A moment bootstrap for the Hubbard model on the chain of linked squares at n = 7/8

Spin-½ electrons move on an infinite one-dimensional lattice with sites A, B, C and D in each cell. Each cell's bonds, with the far end's cell offset in brackets, are of two types:
  α (in squares): A–B, A–C, B–D, C–D, with t = 1
  β (links): D–A(1), with t = 0.5
Coordination numbers are 3 for A and D, and 2 for B and C.

  H = −Σ_bonds t T_ij + Σ_sites U d_i,

with T_ij = Σ_σ (c†_iσ c_jσ + h.c.), n_i = n_i↑ + n_i↓ and d_i = n_i↑ n_i↓. Here U = 3. There are n = 7/8 electrons per site, or 7/2 per cell, and e is the ground-state energy per site. Which families of operators raise the lower bound on e most?

Bounds on e are rounded outwards (lower ones down, upper ones up). Gaps and percentages come from the rounded bounds.

For any operators O_a, the matrix ⟨O_a† O_b⟩ is positive semidefinite. The expectation values (moments) of a ground state averaged over the symmetries of H obey this. So the least energy of all symmetric moments that do, and that have the given density, is a lower bound, which a sum of squares certifies. Sites are named by position, so B1 is site B of cell 1. The equations of motion
  [c↑(A1), H] = −0.5 c↑(D0) + 3 n↓(A1) c↑(A1) − [c↑(B1) + c↑(C1)],
  [c↑(B0), H] = −[c↑(A0) + c↑(D0)] + 3 n↓(B0) c↑(B0)
suggest which O to try.

Positive density matrices on single bonds, kept throughout, give e ≥ −1.5049. At that optimum the amplitudes g = ⟨c†_i↑ c_j↑⟩ around site A have Σg² = 2 × 0.4172² + 0.4481² ≈ 0.549, above Pauli's limit ⟨n↑⟩(1 − ⟨n↑⟩) = 0.466 × 0.534 ≈ 0.249. Operators are taken from windows: those of radius 0 to 3, counted in bonds, around the site A0 hold 1, 4, 7 and 9 sites. Taking as O every c_i and c†_i in the largest window gives −1.0395. That optimum has Σg² = 2 × 0.246² + 0.257² ≈ 0.187. The site is empty, spin up, spin down or doubly occupied with probabilities 0.132, 0.4195, 0.4195 and 0.029, for which Cauchy–Schwarz allows 0.4195(√0.132 + √0.029)² ≈ 0.119, so no state has these moments. Adding b_iσ = (2n_i,−σ − 1)c_iσ gives −0.8676. With windows of radius 0, 1, 2 and 3 this bound is −1.5049, −1.0877, −0.8825 and −0.8676.

Upper bounds come from trial states. Uncorrelated sites, filled at random so as to minimize just the on-site terms, have energy 0. A Hartree–Fock state (local spins up to 0.35, a net spin of 0.06 per site) gives e ≤ −0.6477. Matrix-product states of bond dimension 16, 40 and 100 give e ≤ −0.7121, −0.7200 and −0.7205. A gap is the distance from a lower bound to −0.7205, relative to the energy 0.7205 gained over the uncorrelated sites.

Each round now tries every remaining family and keeps the best. One-site operators fill the window of radius 3, and the others that of radius 2, which has 7 bonds. Here a pair i, j is a bond; a triple i, j, k is any three connected sites; l is two bonds from i; ñ_i = n_i − 1; S is the spin. Adjoints and all spin components are included. The 4-site ρ is the density matrix of the sites B0 C0 D0 A1. A ground state also has ⟨[H, O]⟩ = 0, which is tried for number-conserving O of low degree whose equation needs no new moments. Trials above a size limit were skipped. Each entry is the rise of the rounded lower bound, in percent of the distance 0.1471 from −0.8676 to the upper bound, and 0 stands for anything under 0.05.
family | new moments at first | round 1 | round 2 | round 3 | round 4 | round 5
{n_i, n_i², S_i, c†_i c_j} | 123 | 0.5 | 1.6 | 0.1 | 1.2 | 0
{c_i c_i, c_i c_j} | 43 | 0 | 0 | 0 | 0.7 | 0.1
ñ_i c_j | 89 | 7.7 | 1.2 | 2.4 | 4.1 | kept
S_i c_j | 108 | 48.5 | 15.0 | kept | kept | kept
c†_i c_j c_j | 88 | 4.8 | 0.8 | 1.0 | 1.8 | not tried
S_i b_j | 108 | 5.0 | 5.8 | 4.9 | not tried | not tried
c†_i c_j c_k | 571 | 21.7 | 6.7 | 7.8 | kept | kept
c_i c_l | 24 | 0 | 0 | 0 | 0.2 | 0
S_i c_l | 110 | 52.0 | kept | kept | kept | kept
4-site ρ | 491 | 47.7 | 9.7 | 3.5 | 2.9 | not tried
⟨[H, O]⟩ = 0 | 0 | 0.2 | 0.1 | 0.2 | 0.6 | 0.4
Most of what 4-site ρ offered in round 1 is also supplied by S_i c_l. Most of what S_i c_j offered in round 1 is also supplied by S_i c_l.

In the ladder each row adds to those above it. The last columns are some uncertified means at one optimum. Sums and limits use their unrounded values.
added | moments | largest matrix | seconds for this solve alone | lower bound | gap | d_i on A and D | T_ij on α | T_ij on β | S_i·S_j on α | S_i·S_j on β | Σg² | its Cauchy–Schwarz limit
bonds only | 22 | 4 | <0.1 | −1.5049 | 109% | 0.154 | 1.669 | 1.792 | −0.368 | −0.417 | 0.549 | 0.233
c_i | 33 | 9 | <0.1 | −1.0395 | 44% | 0.029 | 0.984 | 1.028 | −0.526 | −0.553 | 0.187 | 0.119
b_i | 60 | 18 | <0.1 | −0.8676 | 20% | 0.061 | 0.947 | 0.657 | −0.427 | −0.244 | 0.139 | 0.178
S_i c_l | 170 | 32 | <0.1 | −0.7911 | 9.8% | 0.067 | 0.890 | 0.787 | −0.374 | −0.366 | 0.138 | 0.189
S_i c_j | 328 | 46 | 0.2 | −0.7690 | 6.7% | 0.073 | 0.890 | 0.773 | −0.208 | −0.126 | 0.136 | 0.194
c†_i c_j c_k | 1195 | 100 | 3 | −0.7575 | 5.1% | 0.073 | 0.880 | 0.781 | −0.207 | −0.126 | 0.135 | 0.196
ñ_i c_j | 1407 | 114 | 5 | −0.7514 | 4.3% | 0.074 | 0.878 | 0.784 | −0.210 | −0.122 | 0.135 | 0.198
⟨[H, O]⟩ = 0 | 1407 | 114 | 3 | −0.7508 | 4.2% | 0.076 | 0.880 | 0.781 | −0.209 | −0.121 | 0.135 | 0.200
A spin with three neighbours has Σ_j S_i·S_j ≥ −1.25. In the row 'S_i c_l', site A holds a spin with probability 0.713, which allows −0.891, yet the sum is −1.113. The later rows respect this to 0.01 at that site.

From the bound −0.7508 after round 5, leaving out c_i costs 0.0415; b_i costs 0.0402; c†_i c_j c_k costs 0.0144; S_i c_j costs 0.0140; ñ_i c_j costs 0.0058; S_i c_l costs 0.0047; ⟨[H, O]⟩ = 0 costs 0.0006.

The gap 0.0303 of the best bound splits among the terms of H by the difference of their uncertified means:
term | coefficient per site | mean in the bound | in the best trial state | part of the gap
d_i on A and D | 1.5 | 0.0761 | 0.0697 | −0.010
d_i on B and C | 1.5 | 0.0752 | 0.0864 | 0.017
T_ij on α bonds | −1 | 0.8800 | 0.8813 | −0.001
T_ij on β bonds | −0.125 | 0.7808 | 0.5878 | 0.024

Result: −0.7508 ≤ e ≤ −0.7205, a gap of 4.2%. The best mean-field energy found, −0.6477, is too high by 0.0728 to 0.1031.